Certifying the spin gap of a C₉H₇ cation with one triangle and one square in the extended Hubbard model

The neutral parent is C₉H₇, with the SMILES [CH2]C1=CC(=C)C1=C1C=C1. Its nine carbons, numbered in that order, have one π orbital each, and the 10 bonds are 1–2–3–4–5, 6–7–8–9, 2–6, 4–6 and 7–9. The Hamiltonian is H = −t Σ hᵢⱼ + U Σ nᵢ↑nᵢ↓ + V Σ (nᵢ − 1)(nⱼ − 1), where hᵢⱼ = Σσ (c†ᵢσ cⱼσ + h.c.) hops along a bond. Here t = 1, U = 4 and V = 1 on the bonds, so energies are in units of t.

For eight π electrons in this finite lattice model, E(S) is the lowest energy with total spin S. Which spin lies lowest, and by how much?

Bounds are rounded outwards (lower ones down, upper ones up). Gaps and ratios come from the rounded numbers.

The Hückel levels are −2.4755, −1.9167, −1, −0.2156, 0, 1 (twice), 1.2368 and 2.3711, so eight free electrons close a shell below a gap of 0.2156. Atom by atom, the frontier orbitals are (0.23, 0.05, 0.45, 0.05, 0.23, −0.67, −0.24, 0.31, 0.31) at −0.2156 and (0.58, 0, −0.58, 0, 0.58, 0, 0, 0, 0) at 0. The table has the first four of the five possible spins.

S | multiplets | free electrons | E(S) ≤ (Lanczos vector)
0 | 5,292 | −11.22 | −7.202
1 | 7,560 | −11.00 | −7.358
2 | 2,700 | −9.00 | −6.213
3 | 315 | −6.08 | −4.430

The trial states suggest Δ = E(0) − E(1) ≈ 0.156, but a positive lower bound on Δ needs a lower bound on E(0) above −7.358. We minimize ⟨H⟩ over moments for which ⟨A†B⟩ is a positive semidefinite matrix, and verify the dual solution in interval arithmetic. The sector enters as ⟨A†Z⟩ = 0 for Z = Σnᵢ − 8 and the total Sᶻ − S and S⁺, which annihilate a multiplet's top state. Moments are averaged over the four permutations of the atoms that preserve H. Rung 0 draws A and B from 1, cᵢσ, nᵢ, nᵢ↑nᵢ↓, cᵢ↑cᵢ↓ and the spins Sᵢ, and each later rung adds a family, all together with adjoints, spin-rotated images and i ↔ j.

rung | added | moments | seconds | E(0) ≥ | E(1) ≥ | Δ ≥ | Δ ≤
0 | – | 142 and 256 | 0.2 | −11.583 | −11.436 | −4.225 | 4.234
1 | nᵢ↓cᵢ↑ on the 9 atoms | 196 and 364 | 0.3 | −9.404 | −9.100 | −2.046 | 1.898
2 | c†c and cc on all 36 pairs (the D, Q and G conditions) | 867 and 2110 | 27 | −7.720 | −7.573 | −0.362 | 0.371
3 | Sᶻᵢcⱼ↑ + S⁻ᵢcⱼ↓ on the 10 bonds | 990 and 2359 | 30 | −7.690 | −7.555 | −0.332 | 0.353
4 | nᵢcⱼ↑ on the 10 bonds | 1207 and 2807 | 38 | −7.624 | −7.509 | −0.266 | 0.307
5 | c†ⱼ↓cᵢ↑cᵢ↓ on the 10 bonds | 1506 and 3406 | 46 | −7.574 | −7.479 | −0.216 | 0.277
6 | Sᶻᵢcₖ↑ + S⁻ᵢcₖ↓ on the 10 pairs i, k two bonds apart | 1897 and 4273 | 72 | −7.516 | −7.458 | −0.158 | 0.256

No rung proves Δ > 0: the last leaves 0.314 between the bounds on E(0), which is 2.0 times the expected gap. The differences of each rung's two lower bounds, −0.304, −0.147, −0.135, −0.115, −0.095 and −0.058 from rung 1 on, are only estimates, and rungs 1, 2, 3, 4, 5 and 6 have the sign opposite to the trial states'.

Fixing Sᶻ = 0 alone could never prove this order, since the triplet has such a component too. At rung 2 the bound with no condition on the spin is −7.812, against −7.720 for S = 0.

Some uncertified moments at rung 6, beside the symmetry-averaged trial states', are:

moment | S = 0, optimum | S = 0, trial | S = 1, optimum | S = 1, trial
⟨Sᶻ₁⟩ | 0.000 | 0.000 | 0.252 | 0.266
⟨Sᶻ₂⟩ | 0.000 | 0.000 | −0.089 | −0.115
⟨Sᶻ₃⟩ | 0.000 | 0.000 | 0.318 | 0.340
⟨Sᶻ₆⟩ | 0.000 | 0.000 | 0.215 | 0.239
⟨Sᶻ₇⟩ | 0.000 | 0.000 | 0.054 | 0.044
⟨Sᶻ₈⟩ | 0.000 | 0.000 | 0.044 | 0.038
⟨h₁₂⟩ | 1.175 | 1.248 | 1.194 | 1.227
⟨h₂₃⟩ | 0.806 | 0.738 | 0.780 | 0.767
⟨h₂₆⟩ | 0.741 | 0.782 | 0.759 | 0.750
⟨h₆₇⟩ | 1.072 | 1.242 | 0.894 | 0.876
⟨h₇₈⟩ | 0.845 | 0.779 | 1.008 | 1.048
⟨h₈₉⟩ | 1.367 | 1.466 | 1.323 | 1.351
electrons per orbital at −1.0000 | 1.716 | 1.770 | 1.747 | 1.768
electrons per orbital at −0.2156 | 1.321 | 1.597 | 1.012 | 1.001
electrons per orbital at 0.0000 | 0.694 | 0.411 | 0.976 | 0.996
electrons per orbital at 1.0000 | 0.157 | 0.141 | 0.157 | 0.145

For other values of V the first rungs give these lower bounds on Δ.

V | E(1) ≤ | E(0) ≤ | difference | rung 1 | rung 2 | rung 3
0 | −6.624 | −6.386 | 0.238 | −0.961 | −0.275 | −0.192
0.5 | −6.959 | −6.751 | 0.208 | −1.454 | −0.294 | −0.246
2 | −8.629 | −8.602 | 0.027 | −3.696 | −0.592 | −0.580
4 | −18.814 | −19.326 | −0.512 | −3.327 | −0.793 | −0.792